A spin-5 Bose gas with collision energies 8, 0, 4, 5, 4, 7: bounds for all particle numbers

N bosons of spin f = 5 share one spatial mode, so each has 11 states. With n_F the number of pairs of total spin F = 0, 2, 4, 6, 8, 10,
H = 8 n₀ + 4 n₄ + 5 n₆ + 4 n₈ + 7 n₁₀.
Bound the ground-state energy E_N for every N, and the energy per pair e = lim 2E_N/N².

Bounds are rounded outwards (lower ones down, upper ones up), and the certificate's constant and x_F terms down. Gaps and percentages come from the printed numbers, and pair fractions are rounded to sum to 1.

The energy per pair is linear in the fractions x_F of pairs with each F, and any condensate bounds it from above. In one Zeeman state the x_F are squared Clebsch–Gordan coefficients, and the energies are about 7 for |5⟩, 5.579 for |4⟩, 5.583 for |3⟩, 5.294 for |2⟩, 4.501 for |1⟩ and 5.071 for |0⟩. The lowest has x = (0, 25/143, 20/143, 28/187, 504/2717, 1470/4199). Among all superpositions of two Zeeman states, the following have the two lowest interior minima. The state √p |3⟩ + √(1 − p) |−1⟩ has at most (9017/1615) p² + 4.5007 (1 − p)² + 7.2431 p(1 − p), which is at most 4.229 at p = 0.309. The state √p |4⟩ + √(1 − p) |−3⟩ has at most (106/19) p² + (9017/1615) (1 − p)² + 6.1968 p(1 − p), which is at most 4.340 at p = 1/2. Varying all 11 amplitudes gives e ≤ 4.207, with x ≈ (0, 0.2043, 0.0271, 0.2360, 0.2702, 0.2624).

For k = 1, …, 10, the rank-k multipole's square, N + 2 Σ R_k(F) n_F with the 6j symbol R_k(F) = 11{5 5 F; 5 5 k}, isn't negative. So G_k = Σ R_k(F) x_F ≥ −1/(N − 1), which tends to 0. Minimizing over the x_F under such conditions bounds e from below. Start from e ≥ 0 at x₂ = 1, and each time impose the violated one that gains most. Bounds come from the unrounded minima.
1. G₁ = (−30 x₀ − 27 x₂ − 20 x₄ − 9 x₆ + 6 x₈ + 25 x₁₀)/30 is −0.9 there. Imposing G₁ ≥ 0 gives e ≥ 3.272, at x₂ = 2/11 and x₈ = 9/11. In its place, G₈ (which was −0.45) would give 2.468, G₃ (which was −0.45) would give 2.419 and G₆ (which was −0.38) would give 2.093.
2. G₃ = (−2730 x₀ − 1232 x₂ + 805 x₄ + 1036 x₆ − 924 x₈ + 900 x₁₀)/2730 is −14/39 there. Imposing G₃ ≥ 0 gives e ≥ 3.845, at x₂ = 50/117, x₆ = 25/306 and x₁₀ = 217/442. In its place, G₈ (which was −0.042) would give 3.498 and G₂ (which was −0.24) would give 3.370.
3. G₈ = (41990 x₀ − 18734 x₂ + 6460 x₄ + 14611 x₆ + 2001 x₈ + 25 x₁₀)/41990 is −0.162 there. Imposing G₈ ≥ 0 gives e ≥ 4.174, at x₂ ≈ 0.224, x₆ ≈ 0.253, x₈ ≈ 0.250 and x₁₀ ≈ 0.273. In its place, G₆ (which was −0.16) would give 4.107.
4. G₆ = (13260 x₀ − 5066 x₂ + 2040 x₄ − 1271 x₆ + 4614 x₈ + 225 x₁₀)/13260 is −0.018 there. Imposing G₆ ≥ 0 gives e ≥ 4.193, at x₂ ≈ 0.211, x₄ ≈ 0.038, x₆ ≈ 0.217, x₈ ≈ 0.261 and x₁₀ ≈ 0.273.
All 10 now hold. As Σ x_F = 1,
8 x₀ + 4 x₄ + 5 x₆ + 4 x₈ + 7 x₁₀ ≥ 4.1935 + 2.137 G₁ + 3.055 G₃ + 1.113 G₈ + 1.034 G₆ + 6.8515 x₀,
so for every N, 4.1935 N(N − 1) − 7.339 N ≤ 2E_N ≤ 4.207 N(N − 1). This certificate is rounded.

Unrounded, the best condensate has, for k ≤ 8, G₁ ≈ 0, G₂ ≈ 0.090, G₃ ≈ 0.00047, G₄ ≈ 0.14, G₅ ≈ 0.076, G₆ ≈ 0.0020, G₇ ≈ 0.22, G₈ ≈ 0.0082. With its energy rounded up to 4.207, the excess of 0.0135 over 4.1935 comes from the certificate's terms (multiplier times value in the unrounded state), led by 1.113·0.00820 for G₈ (68%), 1.034·0.00197 for G₆ (15%) and 3.055·0.000466 for G₃ (11%). The other 6% is rounding.

Any q of the bosons have at least the q-particle ground energy, so that energy per pair also bounds e. It can be taken for the plain H, or after subtracting the best multiples of the G_k.
q | levels | e ≥, plain | e ≥, with G_k | gap | time
2 | 6 | 0.000 | 4.193 | 2.0% | <1 ms
3 | 18 | 2.524 | 4.193 | 2.0% | 0.1 s
4 | 55 | 2.524 | 4.193 | 2.0% | 0.2 s
6 | 338 | 3.276 | 4.193 | 2.0% | 1 s
Gaps are shares of 54/11 − 4.207, the gain over the mean pair energy. So 4.193 ≤ e ≤ 4.207. With the energy capped at that upper bound, the linear program proves that the optimal condensate has x₀ ≤ 0.002 and a spin per boson, √(30 G₁), of at most 0.44.

At finite N, the bounds on E_N are:
N | ≥ (same certificate) | ≥ (linear program at this N) | ≤ (diagonalization) | ≤ (condensate)
5 | 23.5 | 25.1 | 32.1 | 42.1
6 | 40.8 | 42.2 | 49.2 | 63.2
8 | 88.0 | 89.6 | 98.2 | 117.8
9 | 117.9 | 119.6 | 131.8 | 151.5
12 | 232.7 | 234.7 | 248.7 | 277.7